A nuclear rotor with two frozen quasiparticles at spin 7: bounds from sums of squares

A rigid core with rotational constants a_k = 4, 12, 3 carries a fixed angular momentum j = (11/2, 0, 11/2). Its energy is Σ a_k (S_k − j_k)², less the constant 211.75. On the 15 states of S = 7, with [S_x, S_y] = iS_z,
H = 4 S_x² + 12 S_y² + 3 S_z² − 44 S_x − 33 S_z.
Bound the lowest eigenvalue E.

Bounds are rounded outwards (lower ones down, upper ones up). Gaps and percentages come from the printed numbers, unless stated otherwise.

A coherent state along the unit vector n has ⟨S_x²⟩ = 45.5 n_x² + 3.5, so ⟨H⟩ = 182 n_x² + 546 n_y² + 136.5 n_z² − 308 n_x − 231 n_z + 66.5. At n = (√0.5239, 0, 0.69), E ≤ −155.48. At the unrounded minimum the curvatures of ⟨H⟩/S are 54.00 and 164.8, so harmonic fluctuations would lower its −155.486 by (√164.8 − √54.00)²/4, to −163.018 (uncertified). With m the projection on the unrounded best n, the states m = 6 and 5 lie 109 and 210 above m = 7, and |⟨7|H|5⟩| ≈ 40.7. Mixing m ≥ 5 gives E ≤ −163.070, m ≥ 3 gives E ≤ −163.747 and m ≥ −1 gives E ≤ −163.800.

Berezin–Lieb. H is an integral over coherent-state projectors, which resolve the identity, of a function found by S_x → 8 n_x and S_x² → 8·8.5 n_x² − 4. So E is at least that function's minimum on the sphere. The function is 272 n_x² + 816 n_y² + 204 n_z² − 352 n_x − 264 n_z − 76. Adding −20.4 (n² − 1) and completing squares, E ≥ −76 + 20.4 − 176²/251.6 − 132²/183.6 ≥ −273.62.

Real squares. Adding 0.1 times the Casimir S_x² + S_y² + S_z² = 56 gives H + 5.6 = 4.1 S_x² + 12.1 S_y² + 3.1 S_z² − 44 S_x − 33 S_z. Completing each square, E ≥ −5.6 − 22²/4.1 − 16.5²/3.1 ≥ −211.48. Equality would need the sharp values S_x ≈ 5.37, S_y = 0 and S_z ≈ 5.32, against ΔS_y ΔS_z ≥ |⟨S_x⟩|/2 ≈ 2.685.

Complex squares are positive too, and bring in the commutators:
A = 3.97 S_x + 5 iS_y − 19.95, A†A = 15.7609 S_x² + 25 S_y² − 158.403 S_x − 19.85 S_z + 398.0025,
B = 2.97 S_z − 4.1 iS_y − 14, B†B = 16.81 S_y² + 8.8209 S_z² − 12.177 S_x − 83.16 S_z + 196.
With −0.03 times the Casimir,
H − 1.68 = 3.97 S_x² + 11.97 S_y² + 2.97 S_z² − 44 S_x − 33 S_z = A†A/3.97 + B†B/2.97 + r S_y² − 19.95²/3.97 − 14²/2.97,
where r = 11.97 − 5²/3.97 − 4.1²/2.97 ≈ 0.013 > 0. So E ≥ 1.68 − 19.95²/3.97 − 14²/2.97 ≥ −164.57.

Diagonalization gives E ≤ −163.80032, which is about 8.31 below the best coherent state's −155.486. Gaps are shares of that 8.31. The ground state's unrounded moments give ⟨A†A/3.97⟩ ≈ 0.36, ⟨B†B/2.97⟩ ≈ 0.38 and ⟨r S_y²⟩ ≈ 0.025. The harmonic estimate is too high by 9.4%. The best sums of squares of polynomials of degree d in the spin give these bounds, beside the (uncertified) moments of their dual solutions. Each row has its own certificate, which isn't printed, so d = 1 can beat the rounded squares above.
d | operators | E ≥ | gap | ⟨S_x²⟩ | ⟨S_y²⟩ | ⟨S_z²⟩ | ⟨S_x⟩ | ⟨S_z⟩ | time
1 | 4 | −164.53713 | 8.9% | 28.45 | 1.85 | 25.70 | 5.04 | 4.72 | 30 ms
2 | 9 | −163.80040 | 0.00096% | 28.33 | 1.96 | 25.71 | 5.04 | 4.73 | 70 ms
exact | – | −163.80033 | – | 28.33 | 1.96 | 25.71 | 5.04 | 4.73 | –

For other spins, with the linear terms multiplied by S/7, the energy, that scale and each method's gap are below. The row S = 7 uses the figures above, and the others unrounded ones.
S | E ≤ | scale | Berezin–Lieb | real squares | d = 1 | d = 2
7/2 | −29.42 | 4.09 | 1399% | 575% | 18% | ≤0.01%
7 | −163.80 | 8.31 | 1322% | 574% | 8.9% | 0.00096%
14 | −747.04 | 16.8 | 1284% | 574% | 4.4% | ≤0.01%
28 | −3171.54 | 33.6 | 1267% | 574% | 2.2% | ≤0.01%